Anticommutators of three-fermion operators for the Hubbard model on an infinite orthogonal-dimer chain

The number of electrons is free. h is the hopping below for each spin, plus U(n↑ − ½)(n↓ − ½) on each site of one cell. H is the sum of h over all shifts of the site numbers by multiples of 4. Enclose the ground-state energy per cell, e₀, for
  (a) the hopping (−2c₁†c₂ − 2c₁†c₃ − 2c₂†c₃ − c₂†c₄ − c₃†c₄ − 4c₄†c₅ + h.c.), with U = 8
  (b) the hopping (−4c₁†c₂ − 4c₁†c₃ − 4c₂†c₃ − 3c₂†c₄ − 3c₃†c₄ − c₄†c₅ + h.c.), with U = 8
  (c) the hopping (−2c₁†c₂ − 2c₁†c₃ − 3c₂†c₃ − 4c₂†c₄ − 4c₃†c₄ − 4c₄†c₅ + h.c.), with U = 8, 24, 24, 24 site by site
  (d) the hopping (−3c₁†c₂ − 3c₁†c₃ − 3c₂†c₃ − c₂†c₄ − c₃†c₄ − 4c₄†c₅ + h.c.), with U = 24

Bounds are rounded outwards (lower ones down, upper ones up). Percentages come from the rounded numbers as printed.

(a) For the annihilator χ of one site and spin, let ζ = 2n − 1 for the opposite spin there. Let η be (U/8)ζχ plus each neighbour's annihilator times a share of that bond's hopping. Then η†η + ηη† is the number r², the sum of the squared coefficients. With A = rχ + η and B = rχ − η, A†A + BB† = 2r(r + K), where K is the site's shares of the bonds plus half its interaction. So K ≥ −r. Take, for one translate of each site,
  at c₅, η = ζc₅ − (5/2)c₄ − (3/2)c₆ − (3/2)c₇, r² = 1 + 25/4 + 9/4 + 9/4 = 47/4
  at c₂, η = ζc₂ − (1/2)c₁ − c₃ − (1/2)c₄, r² = 1 + 1/4 + 1 + 1/4 = 5/2
  at c₃, η = ζc₃ − (1/2)c₁ − c₂ − (1/2)c₄, r² = 1 + 1/4 + 1 + 1/4 = 5/2
  at c₄, η = ζc₄ − (1/2)c₂ − (1/2)c₃ − (3/2)c₅, r² = 1 + 1/4 + 1/4 + 9/4 = 15/4
Each bond's two shares add up to its hopping, so H is the sum of the K over sites and spins, and e₀ ≥ −2(√47/2 + √10/2 + √10/2 + √15/2) = −2√10 − √15 − √47 ≥ −17.0532.

For an upper bound, use a product of dimers, between which hopping has mean 0. A dimer with hopping t and repulsions U and U′ has the ground-state energy −√(4t² + (U + U′)²/16), and a lone electron has −U/4. Take the dimers 2–3 and 4–5 in every cell. Then e₀ ≤ −√(16 + 16) − √(64 + 16) = −4√2 − 4√5 ≤ −14.6011.

Hence −17.0532 ≤ e₀ ≤ −14.6011, a gap of 37% of the trial energy's depth below the level of separate atoms (at −8).

(b) Take, for one translate of each site,
  at c₅, η = ζc₅ − (1/2)c₄ − (3/2)c₆ − (3/2)c₇, r² = 1 + 1/4 + 9/4 + 9/4 = 23/4
  at c₂, η = ζc₂ − (5/2)c₁ − 2c₃ − 2c₄, r² = 1 + 25/4 + 4 + 4 = 61/4
  at c₃, η = ζc₃ − (5/2)c₁ − 2c₂ − 2c₄, r² = 1 + 25/4 + 4 + 4 = 61/4
  at c₄, η = ζc₄ − c₂ − c₃ − (1/2)c₅, r² = 1 + 1 + 1 + 1/4 = 13/4
So e₀ ≥ −2(√23/2 + √61/2 + √61/2 + √13/2) = −√13 − √23 − 2√61 ≥ −24.0219.

Take the dimers 1–3 and 2–4 in every cell. Then e₀ ≤ −√(64 + 16) − √(36 + 16) = −4√5 − 2√13 ≤ −16.1553.

Hence −24.0219 ≤ e₀ ≤ −16.1553, a gap of 96% of the trial energy's depth below the level of separate atoms (at −8).

(c) Take, for one translate of each site,
  at c₅, η = ζc₅ − c₄ − (1/2)c₆ − (1/2)c₇, r² = 1 + 1 + 1/4 + 1/4 = 5/2
  at c₂, η = 3ζc₂ − (3/2)c₁ − (3/2)c₃ − (3/2)c₄, r² = 9 + 9/4 + 9/4 + 9/4 = 63/4
  at c₃, η = 3ζc₃ − (3/2)c₁ − (3/2)c₂ − (3/2)c₄, r² = 9 + 9/4 + 9/4 + 9/4 = 63/4
  at c₄, η = 3ζc₄ − (5/2)c₂ − (5/2)c₃ − 3c₅, r² = 9 + 25/4 + 25/4 + 9 = 61/2
So e₀ ≥ −2(√10/2 + 3√7/2 + 3√7/2 + √122/2) = −6√7 − √10 − √122 ≥ −30.0822.

Take the dimers 2–3 and 4–5 in every cell. Then e₀ ≤ −√(36 + 144) − √(64 + 64) = −8√2 − 6√5 ≤ −24.7301.

Hence −30.0822 ≤ e₀ ≤ −24.7301, a gap of 113% of the trial energy's depth below the level of separate atoms (at −20).

(d) Take, for one translate of each site,
  at c₅, η = 3ζc₅ − 2c₄ − (3/2)c₆ − (3/2)c₇, r² = 9 + 4 + 9/4 + 9/4 = 35/2
  at c₂, η = 3ζc₂ − (3/2)c₁ − (3/2)c₃ − (1/2)c₄, r² = 9 + 9/4 + 9/4 + 1/4 = 55/4
  at c₃, η = 3ζc₃ − (3/2)c₁ − (3/2)c₂ − (1/2)c₄, r² = 9 + 9/4 + 9/4 + 1/4 = 55/4
  at c₄, η = 3ζc₄ − (1/2)c₂ − (1/2)c₃ − 2c₅, r² = 9 + 1/4 + 1/4 + 4 = 27/2
So e₀ ≥ −2(√70/2 + √55/2 + √55/2 + 3√6/2) = −3√6 − 2√55 − √70 ≥ −30.5475.

Take the dimers 2–3 and 4–5 in every cell. Then e₀ ≤ −√(36 + 144) − √(64 + 144) = −6√5 − 4√13 ≤ −27.8386.

Hence −30.5475 ≤ e₀ ≤ −27.8386, a gap of 71% of the trial energy's depth below the level of separate atoms (at −24).